Certifying the spin gap of resorcinol in the Hubbard model

The molecule is C₆H₆O₂, with the SMILES Oc1cccc(O)c1. Its eight heavy atoms, numbered in that order, have one π orbital each, and the eight bonds are 1–2–…–7, 2–8 and 6–8. The Hamiltonian is H = −t Σ hᵢⱼ + Σ εᵢnᵢ + U Σ nᵢ↑nᵢ↓, where hᵢⱼ = Σσ (c†ᵢσ cⱼσ + h.c.) hops along a bond. Here t = 1 and U = 4, so energies are in units of t. The site energy εᵢ is −4 on oxygens 1 and 7, and 0 elsewhere.

For 10 π electrons in this finite lattice model, E(S) is the lowest energy with total spin S. Which spin lies lowest, and by how much?

Bounds are rounded outwards (lower ones down, upper ones up). Gaps and percentages come from the rounded numbers.

The Hückel levels are −4.282, −4.249, −1.865, −0.943, −0.854, 1.032, 1.103 and 2.058, so 10 free electrons close a shell below a gap of 1.886. Atom by atom, the frontier orbitals are (0.14, −0.45, −0.53, 0, 0.53, 0.45, −0.14, 0) at −0.854 and (0.06, −0.28, −0.31, 0.60, −0.31, −0.28, 0.06, 0.54) at 1.032.

S | multiplets | free electrons | E(S) ≤ (numerical eigenvector)
0 | 1,176 | −24.39 | −12.162
1 | 1,512 | −22.50 | −11.388
2 | 420 | −20.45 | −10.198
3 | 28 | −16.53 | −8.530

The trial states suggest Δ = E(1) − E(0) ≈ 0.774, but a positive lower bound on Δ needs a lower bound on E(1) above −12.162. We minimize ⟨H⟩ over moments for which ⟨A†B⟩ is a positive semidefinite matrix, and verify the dual solution in interval arithmetic. The sector enters as ⟨A†Z⟩ = 0 for Z = Σnᵢ − 10 and the total Sᶻ − S and S⁺, which annihilate a multiplet's top state. Moments are averaged over the symmetry (1↔7, 2↔6, 3↔5). Rung 0 draws A and B from 1, cᵢσ, nᵢ, nᵢ↑nᵢ↓, cᵢ↑cᵢ↓ and the spins Sᵢ, and each later rung adds a family, all together with adjoints, spin-rotated images and i ↔ j.

rung | added | moments | seconds | E(0) ≥ | E(1) ≥ | Δ ≥ | Δ ≤
0 | – | 119 and 214 | 0.4 | −16.378 | −14.436 | −2.274 | 4.990
1 | nᵢ↓cᵢ↑ on the 8 atoms | 164 and 304 | 0.4 | −12.673 | −11.992 | 0.170 | 1.285
2 | Sᶻᵢcⱼ↑ + S⁻ᵢcⱼ↓ on the 8 bonds | 316 and 622 | 1.3 | −12.370 | −11.576 | 0.586 | 0.982
3 | Sᶻᵢcₖ↑ + S⁻ᵢcₖ↓ on the 10 pairs i, k two bonds apart | 621 and 1316 | 6.9 | −12.297 | −11.527 | 0.635 | 0.909
4 | c†ⱼ↓cᵢ↑cᵢ↓ on the 8 bonds | 928 and 1965 | 13 | −12.292 | −11.516 | 0.646 | 0.904
5 | nᵢcⱼ↑ on the 8 bonds | 1317 and 2748 | 29 | −12.247 | −11.493 | 0.669 | 0.859
6 | c†c and cc on all 28 pairs (the D, Q and G conditions) | 1683 and 3792 | 73 | −12.225 | −11.435 | 0.727 | 0.837

Rung 1 is the first to prove Δ > 0, and the last bracket is 14% as wide as the expected gap. For the other spins, rung 1 without the condition on S⁺ gives E(S) ≥ −10.575 for all S ≥ 2. So the ground state is a singlet, and these bounds put every other spin at least 0.727 higher. Here the sectors are small enough for verified Cholesky factorizations of H − E. With the numerical eigenvectors they give −12.1625 ≤ E(0) ≤ −12.1624 and −11.3886 ≤ E(1) ≤ −11.3885, so 0.7738 ≤ Δ ≤ 0.7740. The differences of each rung's two lower bounds, 0.681, 0.794, 0.770, 0.776, 0.754 and 0.790 from rung 1 on, are only estimates. At rung 4, a rotation-invariant mixture with only ⟨S²⟩ ≥ 2 has 928 moments and gives E(1) ≥ −12.247, a loss of 0.731. Keeping Sᶻ = 1 but dropping the condition on S⁺ gives −11.517, a loss of 0.001.

Some uncertified moments at rung 6, beside the symmetry-averaged trial states', are:

moment | S = 0, optimum | S = 0, trial | S = 1, optimum | S = 1, trial
⟨Sᶻ₁⟩ | 0.000 | 0.000 | 0.013 | 0.012
⟨Sᶻ₂⟩ | 0.000 | 0.000 | 0.160 | 0.159
⟨Sᶻ₃⟩ | 0.000 | 0.000 | 0.166 | 0.168
⟨Sᶻ₄⟩ | 0.000 | 0.000 | 0.155 | 0.157
⟨Sᶻ₈⟩ | 0.000 | 0.000 | 0.165 | 0.165
⟨h₁₂⟩ | 0.481 | 0.480 | 0.472 | 0.470
⟨h₂₃⟩ | 1.036 | 1.040 | 0.780 | 0.778
⟨h₂₈⟩ | 1.040 | 1.046 | 0.789 | 0.790
⟨h₃₄⟩ | 1.058 | 1.063 | 0.811 | 0.805
electrons per orbital at −0.943 | 1.745 | 1.753 | 1.421 | 1.418
electrons per orbital at −0.854 | 1.752 | 1.761 | 1.406 | 1.404
electrons per orbital at 1.032 | 0.262 | 0.254 | 0.584 | 0.586
electrons per orbital at 1.103 | 0.253 | 0.245 | 0.596 | 0.598